Weighted cluster bounds for the Hubbard model on the dice lattice at n = 1

Spin-½ electrons move on an infinite two-dimensional lattice with sites A, B and C in each cell. Each cell's bonds, with the far end's cell offset in brackets, are A–B, B–A(1,0), C–A(1,0), B–A(0,1), C–A(0,1), C–A(1,1). Coordination numbers are 6 for A, and 3 for B and C.

  H = −Σ_bonds t T_ij + Σ_sites (U/2) q_i²,

with T_ij = Σ_σ (c†_iσ c_jσ + h.c.) and q_i = n_i − 1. Here t = 1 and U = 2. There is n = 1 electron per site, and e is the ground-state energy per site. How well do clusters of 2 to 8 sites, and stars, bound e from below?

Bounds are rounded outwards (lower ones down, upper ones up), and levels are rounded down unless marked “about”. Unless stated otherwise, gaps and percentages come from the printed numbers.

Single bonds. Sharing each site's terms equally among its bonds writes H as a sum of two-site operators h.
  6 per cell (1 = A, 2 = B): h = −T_12 + (1/6) q_1² + (1/3) q_2². Its covalent and even ionic singlets form [[0, −2], [−2, 0.5]]. With N = 0 to 4 electrons the lowest levels are 0.5, 0.25 − (1/12)√145 ≥ −0.7535, 0.25 − 0.25√65 ≥ −1.7656, 0.25 − (1/12)√145 ≥ −0.7535 and 0.5.
The minima add, so e ≥ 6 × (−1.7656)/3 = −3.5312.

Stars. Give each site its own terms and half of each of its bonds. Its neighbours then enter through a single orbital 2, with hopping ½√(Σt²).
  A: Σt² = 6 × 1², so h = −√1.5 T_12 + q_1², with lowest levels 1, 0.5 − 0.5√7 ≥ −0.8229, −2, 0.5 − 0.5√7 ≥ −0.8229 and 1 for N = 0 to 4.
  B and C: Σt² = 3 × 1², so h = −√0.75 T_12 + q_1², with lowest levels 1, −0.5, 0.5 − 0.5√13 ≥ −1.3028, −0.5 and 1 for N = 0 to 4.
So e ≥ [−2.0000 + 2 × (−1.3028)]/3 = −1.5352.

Upper bounds come from trial states. Uncorrelated sites, filled at random so as to minimize just the on-site terms, have energy 0. A Hartree–Fock state (local spins up to 0.31, a net spin of 0.17 per site) gives e ≤ −1.0891. Separate strips holding 5/6 of the bonds, in matrix-product states of bond dimension 50, give e ≤ −0.9799. A gap is the distance from a lower bound to −1.0891, relative to the energy 1.0891 gained over the uncorrelated sites.

Anderson's clusters. Averaging a ground state over the lattice's symmetries keeps its energy and gives equivalent terms equal means. The equivalent sites are B ~ C. So if a cluster operator h has the same total coefficient, for each type of term, as one cell of H, then 3e = ⟨h⟩, which is at least the lowest level λ of h over all sectors of particle number and Sᶻ. Particle–hole symmetry makes a chemical potential unnecessary. A cluster's means refer to the lowest state of h, or to a mixture if there are several. The table gives the lower bound on e when each total is shared equally, and when the shares are optimized. Sites are named by position, so B10 is site B of cell (1,0).
row | sites | shape | bonds | largest sector | equal weights | optimized | gap | seconds
(a) | B00 C00 A01 | path | 2 | 9 | −2.4383 | −2.4383 | 124% | <0.1
(b) | A00 B00 A01 | path | 2 | 9 | −2.3993 | −2.3993 | 120% | <0.1
(c) | B00 C00 A01 A10 | 4-ring | 4 | 36 | −1.6705 | −1.6705 | 53% | <0.1
(d) | A00 B00 A01 A10 | star | 3 | 36 | −1.9132 | −1.9132 | 76% | <0.1
(e) | B00 C00 A01 B01 A10 | 4-ring, one dangling site | 5 | 100 | −1.8346 | −1.6457 | 51% | 0.1
(f) | A00 B00 C00 A01 A10 | 4-ring, one dangling site | 5 | 100 | −1.8102 | −1.6305 | 50% | 0.1
(g) | B00 C00 A01 B01 A10 A11 | two 4-rings | 7 | 400 | −1.7381 | −1.5981 | 47% | 0.3
(h) | A00 B00 C00 A01 A10 A11 | 4-ring, two dangling sites | 6 | 400 | −1.7390 | −1.6010 | 47% | 0.2
(i) | B00 C00 A01 B01 A10 B10 A11 | three 4-rings | 9 | 1225 | −1.6395 | −1.5661 | 44% | 0.6
(j) | A00 B00 C00 A01 B01 A10 A11 | two 4-rings, one dangling site | 8 | 1225 | −1.7031 | −1.5676 | 44% | 2
(k) | B00 C00 A01 B01 C01 A10 B10 A11 | three 4-rings, one dangling site | 10 | 4900 | −1.5971 | −1.5076 | 38% | 8
(l) | A00 B00 C00 A01 B01 A02 A10 A11 | two 4-rings, two dangling sites | 9 | 4900 | −1.6721 | −1.5426 | 42% | 8
With equal weights (e), (f), (g), (h), (j) and (l) each lose to some smaller cluster. Optimized, (i) with 7 sites beats every equal-weight row.

Number the sites as listed, from 1. Row (e) has bonds 13 15 23 25 34. Its optimized weights round to
  h = −3.03(T_13 + T_23)/2 − 2.84(T_15 + T_25)/2 − 0.13 T_34 + 0.63 q_3² + 0.37 q_5² + 2.04(q_1² + q_2²)/2 − 0.04 q_4².
With 0, 1, 2, … electrons the lowest levels are about 3.00, −0.72, −4.09, −4.62, −4.938, −4.937, −4.938, −4.62, −4.09, −0.72, 3.00. The proved minimum gives e ≥ −4.9379/3 ≥ −1.6460. A separate certificate, not shown, has less rounded coefficients, and its own minimum over all particle numbers gives −1.6457.

Row (f) has bonds 12 24 25 34 35. Its optimized weights round to
  h = −0.22 T_12 − 3.05(T_24 + T_25)/2 − 2.73(T_34 + T_35)/2 − 0.07 q_1² + 1.07(q_4² + q_5²)/2 + 1.24 q_2² + 0.76 q_3².
The levels are about 3.00, −0.70, −4.03, −4.57, −4.890, −4.892, −4.890, −4.57, −4.03, −0.70, 3.00. The proved minimum gives e ≥ −4.8918/3 = −1.6306. A separate certificate with less rounded coefficients gives −1.6305.

Row (g) has bonds 13 15 23 25 26 34 46. Its optimized weights round to
  h = −1.52(T_13 + T_34)/2 − 1.34(T_15 + T_46)/2 − 1.57 T_23 − 1.57(T_25 + T_26)/2 + 0.74 q_3² + 0.26(q_5² + q_6²)/2 + 0.8(q_1² + q_4²)/2 + 1.2 q_2².
The levels are about 3.00, −0.11, −2.71, −3.62, −4.41, −4.65, −4.794, −4.65, −4.41, −3.62, −2.71, −0.11, 3.00. The proved minimum gives e ≥ −4.7943/3 = −1.5981.

Row (i) has bonds 13 15 23 25 27 34 47 56 67. In its certificate, h is the sum over rows of the coefficient times the average of the operators.
operators | equal share | mean at equal shares (uncertified) | optimized coefficient, rounded
T_ij, total −6:
  T_13, T_15, T_34, T_47, T_56, T_67 | 2/3 | 1.16 | −2.84
  T_23, T_25, T_27 | 1/3 | 0.70 | −3.16
q_i² on B and C, total 2:
  q_1², q_4², q_6² | 3/4 | 0.39 | 0.73
  q_2² | 1/4 | 0.27 | 1.27
The terms that leave no choice add (q_3² + q_5² + q_7²)/3.
The levels are about 3.00, 0.18, −2.11, −2.82, −3.52, −4.06, −4.58, −4.698, −4.58, −4.06, −3.52, −2.82, −2.11, 0.18, 3.00. The proved minimum gives e ≥ −4.6982/3 ≥ −1.5661. Equal weights let ⟨T_13⟩ exceed ⟨T_23⟩ by 0.46, and the optimum brings both to about 0.98.

Reweighting (i) gains 0.0734, or 13% of its gap at equal weights. By the unrounded bounds of separate runs, reweighting only T_ij gives 85% of that gain and only q_i² gives 15%.

The gap 0.4770 of (i) splits among the terms of H by the difference of their uncertified means:
term | coefficient per site | mean in the bound | in the best trial state | part of the gap
T_ij | −2 | 0.977 | 0.726 | 0.502
q_i² on A | 1/3 | 0.427 | 0.472 | 0.015
q_i² on B and C | 2/3 | 0.368 | 0.308 | −0.040

Result: −1.5076 ≤ e ≤ −1.0891, a gap of 38%. The lower bound comes from row (k), by a separate certificate that is not shown.